Necessary and sufficient conditions for the well 1/(1 + r²)^(5/2) to bind

In the continuum in three dimensions, H = −∇² − g v(r) (ħ = 1, mass ½), with v(r) = 1/(1 + r²)^(5/2). For angular momenta ℓ = 0, 1, 2, 3, 5, 6 and 8, bound the coupling at which the first bound state appears.

Bounds and their coefficients are rounded outwards (lower bounds down, sufficient couplings up). The table of lower bounds and the errors come from the printed numbers.

With t = ln r and λ = ℓ + ½, a sector binds exactly when some w(t), which stands for √r times the radial function, has ∫(w′² + λ²w²) dt < g∫q w² dt, where q = r²v. Hölder's inequality and the sharp Sobolev inequality on the line then require g^p I(p) ≥ C(2λ)^(2p−1), with I(p) = ∫q^p dt and C = p^p Γ(p)²/((p − 1)^(p−1) Γ(2p)) (Glaser–Martin–Grosse–Thirring). p = 1 is Bargmann's condition.

I(1) = ∫ r/(1 + r²)^(5/2) dr = 1/3 ≈ 0.333333, so g ≥ 6λ
I(5/4) = ∫ r^(3/2)/(1 + r²)^(25/8) dr ≈ 0.191930, so g ≥ 9.6571λ^(6/5)
I(3/2) = ∫ r²/(1 + r²)^(15/4) dr ≈ 0.113509, so g ≥ 10.893λ^(4/3)
I(2) = ∫ r³/(1 + r²)⁵ dr = 1/24 ≈ 0.0416667, so g ≥ 11.313λ^(3/2)
I(3) = ∫ r⁵/(1 + r²)^(15/2) dr = 8/1287 ≈ 0.00621601, so g ≥ 10.502λ^(5/3)
I(4) = ∫ r⁷/(1 + r²)¹⁰ dr = 1/1008 ≈ 0.000992063, so g ≥ 9.6684λ^(7/4)
I(6) = ∫ r¹¹/(1 + r²)¹⁵ dr = 1/36036 ≈ 0.0000277500, so g ≥ 8.5747λ^(11/6)
p → ∞ is Hardy's bound. q peaks at r ≈ 0.816, where dq/dr = −r(3r² − 2)/(1 + r²)^(7/2) vanishes, and q ≤ 0.18591 gives g ≥ 5.3789λ².

The resulting lower bounds on g are:
ℓ | p = 1 | 5/4 | 3/2 | 2 | 3 | 4 | 6 | ∞
0 | 3.00 | 4.20 | 4.3228 | 3.99 | 3.30 | 2.87 | 2.40 | 1.34
1 | 9.00 | 15.7 | 18.7 | 20.78 | 20.64 | 19.6 | 18.0 | 12.1
2 | 15.0 | 28.9 | 36.9 | 44.7 | 48.362 | 48.05 | 46.0 | 33.6
3 | 21.0 | 43.4 | 57.8 | 74.0 | 84.7 | 86.591 | 85.2 | 65.8
5 | 33.0 | 74.6 | 105 | 145 | 179 | 190.9 | 195.23 | 162
6 | 39.0 | 91.2 | 132 | 187 | 237 | 255.8 | 265.19 | 227
8 | 51.0 | 125 | 188 | 280 | 371 | 409 | 433.6 | 388

As v never rises, the s wave also needs √g ∫√v dr ≥ π/2 (Calogero–Cohn), and ∫√v dr ≈ 1.19814 gives g ≥ 1.71. Martin's s-wave condition is g² ∫v dr ∫r²v dr ≥ 1. Here ∫v dr = 2/3 ≈ 0.666667 and ∫r²v dr = 1/3 ≈ 0.333333, so g ≥ 2.12.

Any trial w gives a sufficient coupling, the left side's integral over the right's. Calogero's has a kink at r = R, and the Sobolev optimizers are smooth.
ℓ = 0: √min(r/R, R/r) with R = 0.79 gives 1/0.20019, or 5.00. √sech(ln(r/0.77)) gives (3π/8)/0.271696, or 4.3361.
ℓ = 1: min(r/R, R/r)^(3/2) with R = 0.81 gives 3/0.10451, or 28.8. sech(3 ln(r/0.79)/2) gives 4/0.188914, or 21.18.
ℓ = 2: min(r/R, R/r)^(5/2) with R = 0.81 gives 5/0.068851, or 72.7. sech²(5 ln(r/0.8)/4) gives 8/0.164909, or 48.512.
ℓ = 3: min(r/R, R/r)^(7/2) with R = 0.81 gives 7/0.050877, or 137.6. sech³(7 ln(r/0.8)/6) gives (64/5)/0.147715, or 86.654.
ℓ = 5: min(r/R, R/r)^(11/2) with R = 0.81 gives 11/0.033173, or 332. sech⁵(11 ln(r/0.81)/10) gives (512/21)/0.1248605, or 195.266.
ℓ = 6: min(r/R, R/r)^(13/2) with R = 0.81 gives 13/0.028213, or 461. sech⁵(13 ln(r/0.81)/10) gives (6656/231)/0.108284, or 266.10.
ℓ = 8: min(r/R, R/r)^(17/2) with R = 0.81 gives 17/0.021694, or 784. sech⁸(17 ln(r/0.81)/16) gives (32768/715)/0.1044193, or 438.898.

A validated node count gives the true thresholds, and relative errors are measured from the middle of its interval. The table has them for the better upper bound and for the best finite p above. Its last columns share out the latter's loss, unless that is negligible, between the two inequalities, in the true state (uncertified).
ℓ | between | upper bound's error | p | its error | Hölder's share | Sobolev's
0 | 4.33224 and 4.33225 | 0.089% | 3/2 | 0.22% | 73% | 27%
1 | 21.023 and 21.024 | 0.74% | 2 | 1.2% | 61% | 39%
2 | 48.4520 and 48.4521 | 0.12% | 3 | 0.19% | 60% | 40%
3 | 86.6302 and 86.6303 | 0.027% | 4 | 0.045% | 64% | 36%
5 | 195.2516 and 195.2517 | 0.0073% | 6 | 0.011% | – | –
6 | 265.697 and 265.698 | 0.15% | 6 | 0.19% | 54% | 46%
8 | 438.8616 and 438.8617 | 0.0083% | 6 | 1.2% | 53% | 47%